Proving the ground-state spin of a ligand-bridged pair of ions of spin 1/2 and 1, with an extra electron as the hopping varies

The cluster has four orbitals and six electrons, with model parameters in eV:
- ion A: orbital d₁ at ε = −3; U = 5
- ligand L: orbital p at ε = 0; no interaction
- ion B: orbitals d₁ and d₂ at ε = −6.4; U = 5, J = 0.8
Each atom has Σ εᵢnᵢ + U Σ nᵢ↑nᵢ↓, plus Kanamori's (U − 5J/2)nᵢnⱼ − 2J Sᵢ·Sⱼ + J(c†ᵢ↑c†ᵢ↓cⱼ↓cⱼ↑ + h.c.) for each pair of its orbitals. The hopping −t Σσ (c†ᵢσ cⱼσ + h.c.) has t = 0.6 for A(d₁)–L(p) and B(d₁)–L(p).

Let H(λ) be this Hamiltonian with every hopping multiplied by λ. E(S) is the finite model's lowest energy with six electrons and total spin S. Which spin is lowest at each point of 1 ≤ λ ≤ 2?

Lower bounds are rounded down, intervals where the spin is proved are rounded inwards, and those that contain a crossing outwards. Percentages come from the printed intervals.

Values on a grid prove nothing in between, but each E is a minimum of functions linear in λ, and so is concave. It therefore lies above the chord through any two lower bounds, between their points, and below the straight line ⟨H(λ)⟩ of any one trial state, whose slope is that state's hopping energy per unit λ. The lower bounds below come from verified Cholesky factorizations (the numbers of multiplets are 10 for S = 0 and six for S = 1; 0.03 s in all), and the lines from the lowest state at each point, rounded upwards.

λ | E(0) ≥ | line above E(0) | E(1) ≥ | line above E(1)
1 | −11.4776 | −10.8944 − 0.5831λ | −11.5115 | −10.9624 − 0.5489λ
1.3 | −11.6817 | −10.6736 − 0.7753λ | −11.6889 | −10.8716 − 0.6286λ
1.4 | −11.7622 | −10.5926 − 0.8353λ | −11.7529 | −10.8439 − 0.6491λ
2 | −12.3561 | −10.1111 − 1.1224λ | −12.1698 | −10.7076 − 0.731λ

The lines above E(0) from λ = 1.4 and 2 meet at λ ≈ 1.6771, at a height of −11.9935. The rival chord, under E(1), is at −11.9454 there and clears both ends too, so S = 0 on that whole interval. Between λ = 1.3 and 1.4, the chord under E(0) minus the line −10.8716 − 0.6286λ above E(1) goes from 0.00708 to −0.01056, which gives S = 1 from 1.3 up to 1.340. Between λ = 1.4 and 1.3, the chord under E(1) minus the line −10.5926 − 0.8353λ above E(0) goes from 0.00912 to −0.01041, which gives S = 0 from 1.4 down to 1.354. The points were chosen one at a time, each near the middle of a long stretch that was still open. Using every interval's chords and the lines from its two ends, they decide this much:

point added | proved | share of the range left open
1 and 2 | S = 1 on (1, 1.1); S = 0 on (1.6, 2) | 50%
1.4 | S = 1 on (1, 1.24); S = 0 on (1.37, 2) | 13%
1.3 | S = 1 on (1, 1.34); S = 0 on (1.354, 2) | 1.4%

The triplet and the singlet cross somewhere in 1.340 ≤ λ ≤ 1.354. At λ = 1.3 their lines' slopes are −0.6286 and −0.7753, so raising λ favours the singlet.